Lower bounds from smaller clusters, for charges (+3, +2, −2, −2, −1) of masses (10, 3, 3, 3, 1) in a plane

Five point charges move in a continuous plane, with H = Σ pᵢ²/2mᵢ + Σᵢ<ⱼ qᵢqⱼ/rᵢⱼ and ħ = 1. Particles 1 to 5 have charges +3, +2, −2, −2, −1 and masses 10, 3, 3, 3, 1. E is the bottom of the spectrum, at zero total momentum, with identical particles symmetric in space. Labels such as 13 name groups of particles. Bound E by splitting H.

Bounds are rounded outwards (lower ones down, upper ones up). Gaps, and percentages of them, come from the printed numbers.

If H is split into pieces, E is at least the sum of their ground energies. An attraction −g/r with kinetic energy νk²/2, where the momentum k is conjugate to the separation, has the ground energy −2g²/ν. An isolated pair has ν = 1/mᵢ + 1/mⱼ:
attracting pairs | g | ν | energy alone
13, 14 | 6 | 13/30 | −166.2
15 | 3 | 1.1 | −16.36
23, 24 | 4 | 2/3 | −48
25 | 2 | 4/3 | −6

Drop the repulsions (12, 34, 35, 45) and divide each particle's kinetic energy equally among its attractions. Rounded down, the pairs get ν₁₃ = ν₁₄ = 0.2; ν₁₅ = 8/15; ν₂₃ = ν₂₄ = 5/18; ν₂₅ = 11/18, so E ≥ −2[2 × 36/0.2 + 9/(8/15) + 2 × 16/(5/18) + 4/(11/18)] ≥ −997.25. Better, particle 1 gives 0.5 to 13 and 0.5 to 14; 2 gives 0.5 to 23 and 0.5 to 24; 3 gives 0.84 to 13 and 0.16 to 23; 4 gives 0.84 to 14 and 0.16 to 24; 5 gives 0.6 to 15 and 0.4 to 25. Then ν₁₃ = ν₁₄ = 0.33; ν₁₅ = 0.6; ν₂₃ = ν₂₄ = 0.22; ν₂₅ = 0.4, and E ≥ −2[2 × 36/0.33 + 9/0.6 + 2 × 16/0.22 + 4/0.4] ≥ −777.28.

At zero total momentum p₁ can be eliminated, and any combination Σcₙpₙ with cⱼ − cᵢ = 1 (and c₁ = 0) is conjugate to the separation of i and j. A semidefinite program picks
k₁₃ = 0.35p₂ + p₃ + 0.159p₄ + 0.227p₅, ν₁₃ = 0.382
k₁₄ = 0.35p₂ + 0.159p₃ + p₄ + 0.227p₅, ν₁₄ = 0.382
k₁₅ = 0.037p₂ + 0.018p₃ + 0.018p₄ + p₅, ν₁₅ = 0.672
k₂₃ = −0.679p₂ + 0.321p₃ − 0.094p₄ − 0.111p₅, ν₂₃ = 0.362
k₂₄ = −0.679p₂ − 0.094p₃ + 0.321p₄ − 0.111p₅, ν₂₄ = 0.362
k₂₅ = −0.096p₂ − 0.009p₃ − 0.009p₄ + 0.904p₅, ν₂₅ = 0.462
To three decimals, Σνk² is 0.433p₂² + 0.432p₃² + 0.432p₄² + 1.098p₅² + 0.2p₂·p₃ + 0.2p₂·p₄ + 0.2p₂·p₅ + 0.2p₃·p₄ + 0.199p₃·p₅ + 0.199p₄·p₅, and twice the kinetic energy is 0.433p₂² + 0.433p₃² + 0.433p₄² + 1.1p₅² + 0.2p₂·p₃ + 0.2p₂·p₄ + 0.2p₂·p₅ + 0.2p₃·p₄ + 0.2p₃·p₅ + 0.2p₄·p₅. Unrounded, the latter minus the former is positive semidefinite. So E ≥ −2[2 × 36/0.382 + 9/0.672 + 2 × 16/0.362 + 4/0.462] ≥ −597.87.

A triple can also keep part of a repulsion. Each takes a positive part of the kinetic form, which fixes its three ν (rounded here, with their shares of the isolated values; the rest of each is spent in triples that lack that pair). Its energy is at least inf (hφ)/φ for its Hamiltonian h and any φ > 0 (Barta). Here log φ is a polynomial of 255 terms in compactified distances, and Bernstein expansions verify the infimum. With optimized shares:
134: potential −3.6/r₁₃ − 3.6/r₁₄ + 4/r₃₄, with ν₁₃ = 0.2348 (54%), ν₁₄ = 0.2348 (54%), ν₃₄ = 0.2202 (33%). Its pair 13 alone would have −110.4, and the triple is above −118.356.
135 (and likewise 145): potential −0.48/r₁₃ − 1.5/r₁₅ + 1.24/r₃₅, with ν₁₃ = 0.03774 (8.7%), ν₁₅ = 0.34820 (32%), ν₃₅ = 0.28546 (21%). Its pair 15 alone would have −12.92, and the triple is above −13.076.
235 (and likewise 245): potential −0.36/r₂₃ − 1/r₂₅ + 0.76/r₃₅, with ν₂₃ = 0.04777 (7.2%), ν₂₅ = 0.31200 (23%), ν₃₅ = 0.16134 (12%). Its pair 25 alone would have −6.410, and the triple is above −6.514.
123 (and likewise 124): potential −1.92/r₁₃ − 3.64/r₂₃ + 3/r₁₂, with ν₁₃ = 0.1555 (36%), ν₂₃ = 0.4341 (65%), ν₁₂ = 0.1161 (27%). Its pair 23 alone would have −61.04, and the triple is above −62.357.
No attraction goes to 234 or 125. So E ≥ −118.356 − 2 × 13.076 − 2 × 6.514 − 2 × 62.357 ≥ −282.25.

From above, 300 correlated Gaussians give E ≤ −249.88, in ball arithmetic. Relative to that energy:
pieces | E ≥ | gap | seconds
pairs, equal shares | −997.25 | 299% | –
pairs, tuned shares | −777.28 | 211% | –
pairs, mixed momenta | −597.87 | 139% | 0.04
triples | −282.25 | 13% | 190
Thus −282.25 ≤ E ≤ −249.88, from the row for triples. Triples close 91% of the gap that pairs leave.

The rest is uncertified. The triples' own trial energies add up to −277.73, so up to about 14% of their gap comes from bounding them, and the rest from the splitting. With the repulsions dropped, the best triples would give about −574. In the Gaussian state the repulsion is 80.4 (12), 86.4 (34) and 15.6 (35, 45), or 52% of the pairs' gap of 347.99. Each triple's mean in that state exceeds its bound. The last column is the loss, relative to |E|, of the best splitting without that triple and its copies.
triple | mean | excess, over all copies | loss without it
134 | −108.967 | 9.389 | 31%
135 (×2) | −11.684 | 2.784 | 5.9%
235 (×2) | −4.327 | 4.374 | 2.9%
123 (×2) | −54.447 | 15.820 | 51%

The relaxations' optimal ⟨1/r⟩, beside the Gaussian state's:
pairs | coupling | pairs' optimum | triples' optimum | Gaussians
12 | +6 | dropped | 13 | 13.4
13, 14 | −6 | 62.8 | 41 | 43.5
15 | −3 | 17.9 | 7.3 | 4.05
23, 24 | −4 | 44.2 | 22 | 17.4
25 | −2 | 17.3 | 7.8 | 4.18
34 | +4 | dropped | 16 | 21.6
35, 45 | +2 | dropped | 3.9 | 3.89